Consistent marginals for the spin-½ Heisenberg chain of linked tetrahedra

Each cell n ∈ ℤ has spins aₙ, bₙ, cₙ and dₙ of length ½ (ħ = 1), and

H = Σₙ [−aₙ·bₙ − aₙ·cₙ − aₙ·dₙ − bₙ·cₙ − bₙ·dₙ − cₙ·dₙ + 0.5 dₙ·aₙ₊₁].

Bound the ground-state energy per cell, e, by requiring a cluster's density matrix to look translation invariant.

Gaps and percentages come from the printed, rounded numbers, unless stated otherwise.

On the consecutive sites a₁, b₁, c₁, d₁, a₂, b₂, c₂, d₂ (written a₁…d₂), sharing each term equally among its copies gives

K = −(1/2) (a₁·b₁ + a₂·b₂ + a₁·c₁ + a₂·c₂ + a₁·d₁ + a₂·d₂ + b₁·c₁ + b₂·c₂ + b₁·d₁ + b₂·d₂ + c₁·d₁ + c₂·d₂) + (1/2) d₁·a₂,

whose translates add up to H. The lowest sectors of K begin at −(5 + 2√19)/8 ≈ −1.71472 for total spin 0 (14 multiplets), −1.693 for 1 (28) and −1.645 for 2 (20). So e ≥ −1.7148 (bounds are verified and rounded outwards). Averaged over translations, the true state has the same reduced density matrix (marginal) on a₁…d₁ and a₂…d₂, and minimizing ⟨K⟩ under that condition raises the bound to −1.7032. To see what matters, each row below requires one more operator to have the same mean on all its copies in the cluster. Each was picked for its gain and simplicity, from up to 13 tried at that step.

operator | copies' means in the previous optimal density matrix | e ≥ | part of the full gain so far | lost if only this row is dropped (from unrounded values)
aₙ·bₙ | 0.250, 0.242 | −1.7090 | 50% | 7%
cₙ·dₙ | 0.245, 0.250 | −1.7053 | 82% | 7%
aₙ·cₙ | 0.249, 0.245 | −1.7040 | 93% | 7%
bₙ·dₙ | 0.247, 0.249 | −1.7032 | 100% | 7%

The multipliers of these conditions add terms that cancel between translates. Rounded, they give the certificate

K′ = 0.15 a₁·b₁ − 1.15 a₂·b₂ + 0.15 a₁·c₁ − 1.15 a₂·c₂ − 0.5 a₁·d₁ − 0.5 a₂·d₂ − 0.5 b₁·c₁ − 0.5 b₂·c₂ − 1.15 b₁·d₁ + 0.15 b₂·d₂ − 1.15 c₁·d₁ + 0.15 c₂·d₂ + 0.5 d₁·a₂.

The lowest sectors of K′ begin at −1.7032 for total spin 0, −1.682 for 1 and −1.630 for 2. So e ≥ −1.7032.

Matrix-product states of bond dimension χ give e ≤ −1.651 (χ = 2), −1.665 (χ = 4), −1.6691 (χ = 8), −1.6699 (χ = 16) and −1.6701 (χ = 32). The best product state found has −1.6250, so the correlation energy is about 0.0451. The table's three lower bounds impose no condition, equal means for the terms of H, and equal marginals. The gap from the third to −1.6701 is given relative to the correlation energy.

best cluster tried of each length | states | no condition | terms of H | marginals | gap | time
a₁…a₂ | 32 | −1.7148 | −1.7148 | −1.7148 | 99% | 0.05 s
d₁…a₃ | 64 | −1.7032 | −1.7032 | −1.7032 | 73% | 0.02 s
a₁…c₂ | 128 | −1.709 | −1.7032 | −1.7032 | 73% | 0.08 s
a₁…d₂ | 256 | −1.7148 | −1.7032 | −1.7032 | 73% | 0.1 s
b₁…b₃ | 512 | −1.694 | −1.693 | −1.692 | 49% | 0.1 s
b₁…c₃ | 1024 | −1.685 | −1.685 | −1.685 | 33% | 0.2 s
a₁…c₃ | 2048 | −1.685 | −1.681 | −1.6801 | 22% | 1 s
a₁…d₃ | 4096 | −1.685 | −1.6773 | −1.6769 | 15% | 8 s

Hence −1.6769 ≤ e ≤ −1.6701. The lower bound comes from the marginals on a₁…d₃, by a separate certificate that is not printed. On a₁…d₃, operators outside H close 6% of the gap left at −1.6773.

uncertified mean | optimum on 8 spins | on 12 | trial state
aₙ·bₙ | 0.248 | 0.247 | 0.247
aₙ·cₙ | 0.248 | 0.247 | 0.247
aₙ·dₙ | 0.244 | 0.242 | 0.242
bₙ·cₙ | 0.250 | 0.250 | 0.250
bₙ·dₙ | 0.248 | 0.247 | 0.247
cₙ·dₙ | 0.248 | 0.247 | 0.247
dₙ·aₙ₊₁ | −0.436 | −0.393 | −0.382

The optimum has entropy under 0.01 bits on a₁…d₂ but 2.39 on a₁…d₁, a drop that no translation-invariant state can have. On a₁…d₃ the drop is 0.37 bits.

With coefficient g on O = dₙ·aₙ₊₁, equal marginals within a₁…c₃ and freshly optimized trial states with χ ≤ 16 give:

g | e ≥ | e ≤ | product state | gap | ⟨O⟩ at the optimum | in the trial state
0.25 | −1.5853 | −1.5796 | −1.5625 | 33% | −0.361 | −0.340
0.5 | −1.6801 | −1.6699 | −1.6250 | 23% | −0.397 | −0.381
0.75 | −1.784 | −1.770 | −1.687 | 17% | −0.432 | −0.420
1 | −1.896 | −1.879 | −1.750 | 13% | −0.463 | −0.455
1.5 | −2.142 | −2.122 | −1.875 | 8.1% | −0.518 | −0.516